Zero-point energy of singlet ClGeBr with the exact kinetic energy

In singlet ClGeBr, let ρ₁ and ρ₂ be the vectors from the central Ge to Cl and Br, in units of 2.206 and 2.371 Å, and θ the angle between them. Put uᵢ = 1/|ρᵢ|, zᵢ = 1 − uᵢ and d = cos θ + 0.199. With the commonest isotopes and the centre of mass removed, in cm⁻¹,

H = −0.09906∇₁² − 0.038∇₂² − (0.2165∇₁ + 0.2014∇₂)² + V₁ + V₂ + (0.09906u₁² + 0.038u₂²)(151000d² + 95000d³) + W,
V₁ = 248000z₁² − 313000z₁³ + 10000000z₁⁶,
V₂ = 236000z₂² − 315000z₂³ + 10000000z₂⁶,
W = 56000z₁z₂ − 2500z₁u₁d − 1700z₂u₂d.

The potential was fitted to B3LYP/def2-TZVPP gradients near equilibrium, except for the sixth powers, which were added to keep each Vᵢ above most of its quadratic term. The rounded numbers define H. Bound the lowest of its levels E₀ ≤ E₁ ≤ … with zero angular momentum. All claims are about this model, not about experiment.

Bounds, including any figure marked "at least", are rounded outwards (lower ones down, upper ones up), and the coefficients of inequalities in the safe direction. Gaps and percentages come from the printed bounds.

Three steps lead to a solvable operator below H. The term with the sum of gradients is the central Ge atom's kinetic energy, which is nonnegative and is dropped. By Sturm's theorem V₁ ≥ 201000z₁² and V₂ ≥ 188000z₂². And completing squares, 56000z₁z₂ ≥ −22400z₁² − 35000z₂², −2500z₁u₁d ≥ −2110z₁² − 7500·0.09906u₁²d² and −1700z₂u₂d ≥ −2540z₂² − 7500·0.038u₂²d².

At zero angular momentum ψ depends only on the lengths ρᵢ and on c = cos θ, and on ρ₁ρ₂ψ each −∇ᵢ² acts as −∂²/∂ρᵢ² + uᵢ²L², with L² = −∂_c(1 − c²)∂_c. What is left therefore separates, since both bonds see the same angular operator L² + 143500d² + 95000d³. Its lowest levels λ are at least 370.13, 1109.49 and 1845.71, as found in Legendre polynomials with the potential among high degrees replaced by its minimum.

Each bond is then a Kratzer problem k(−∂²/∂ρ² + λu²) + Dz², with levels D(1 − g/n²) for g = D/k and n = v + ½ + √(g + λ + ¼), v = 0, 1, …. For Ge–Cl, k = 0.09906 and D = 201000 − 22400 − 2110 = 176490, so g ≈ 1781650 and the lowest has n − √g ≈ 0.638734 and an energy of at least 168.79. For Ge–Br, k = 0.038 and D = 188000 − 35000 − 2540 = 150460, so g ≈ 3959470 and the lowest has n − √g ≈ 0.593065 and an energy of at least 89.64. Adding the two bonds' energies at the same λ, for quanta (v₁, v₂, angular), gives E₀ ≥ 258.43 from (0, 0, 0), E₁ ≥ 359.59 from (0, 0, 1), E₂ ≥ 409.41 from (0, 1, 0) and E₃ ≥ 460.25 from (0, 0, 2) (500 ms).

That bound on E₀ is 130.5 under the best upper bound below, or 34% of E₀. In the best trial state below (uncertified), the central atom's kinetic energy accounts for 73.2 of it, the lowered stretching curves for 31.5 and the cross terms for 19.9; the other 5.9 is gained by relaxing the state.

Temple's inequality needs a bound on E₁ above E₀ ≈ 389.0, and 359.59 is below it. Call the separable operator H₀. The levels of H₀ + t(H − H₀) rise with t, so a lower bound at one t holds at all larger t, and for H. If at some t a level's Ritz value is under the known bound on the next, Lehmann's method bounds that level and all lower ones from below. Starting from the separable state (0, 0, 2), with 520 functions (31 s):

t | known | Ritz value of the level beneath, at this t | new bounds
0.16 | E₃ ≥ 460.25 | 451.3 | E₂ ≥ 451.3
0.54 | E₂ ≥ 451.3 | 446.9 | E₁ ≥ 446.8

Now take ρ₁^1305.2 exp(−1304ρ₁) ρ₂^1734.1 exp(−1733ρ₂) (1 − cos θ)^172(1 + cos θ)^115 times a polynomial in ρ₁, ρ₂ and cos θ. All integrals are rational multiples of its norm (4.5 s). The Ritz energy ε is an upper bound, and with E₁ ≥ 446.8 and the variance σ², Temple's lower bound is ε − σ²/(446.8 − ε), provided that the denominator is positive.

degree | functions | ε | σ² | Temple's bound | gap/E₀
0 | 1 | 395.2 | 2867 | 339.6 | 14%
2 | 10 | 389.3 | 231.3 | 385.2 | 1.1%
4 | 35 | 388.99 | 13.53 | 388.74 | 0.064%
6 | 84 | 388.970 | 0.5791 | 388.959 | 0.0028%
8 | 165 | 388.96932 | 0.02135 | 388.96894 | 9.8×10⁻⁵%
10 | 286 | 388.969304 | 0.0007865 | 388.969289 | 3.9×10⁻⁶%

So 388.969289 ≤ E₀ ≤ 388.969304 for singlet ClGeBr. The harmonic frequencies of this H are 380.420, 274.189 and 124.937, and half their sum, 389.773, is too high by at least 0.80. The best state has ⟨z₁⟩ = 0.00155, ⟨z₂⟩ = 0.00105 and ⟨d⟩ = −0.0014, uncertified.

Gaps and ratios use the printed bounds unless stated. Intermediate decimals and uncertified values are each rounded from full precision, but the half sum and the gain from relaxing use the printed ones. The final lower bound is the row of degree 10.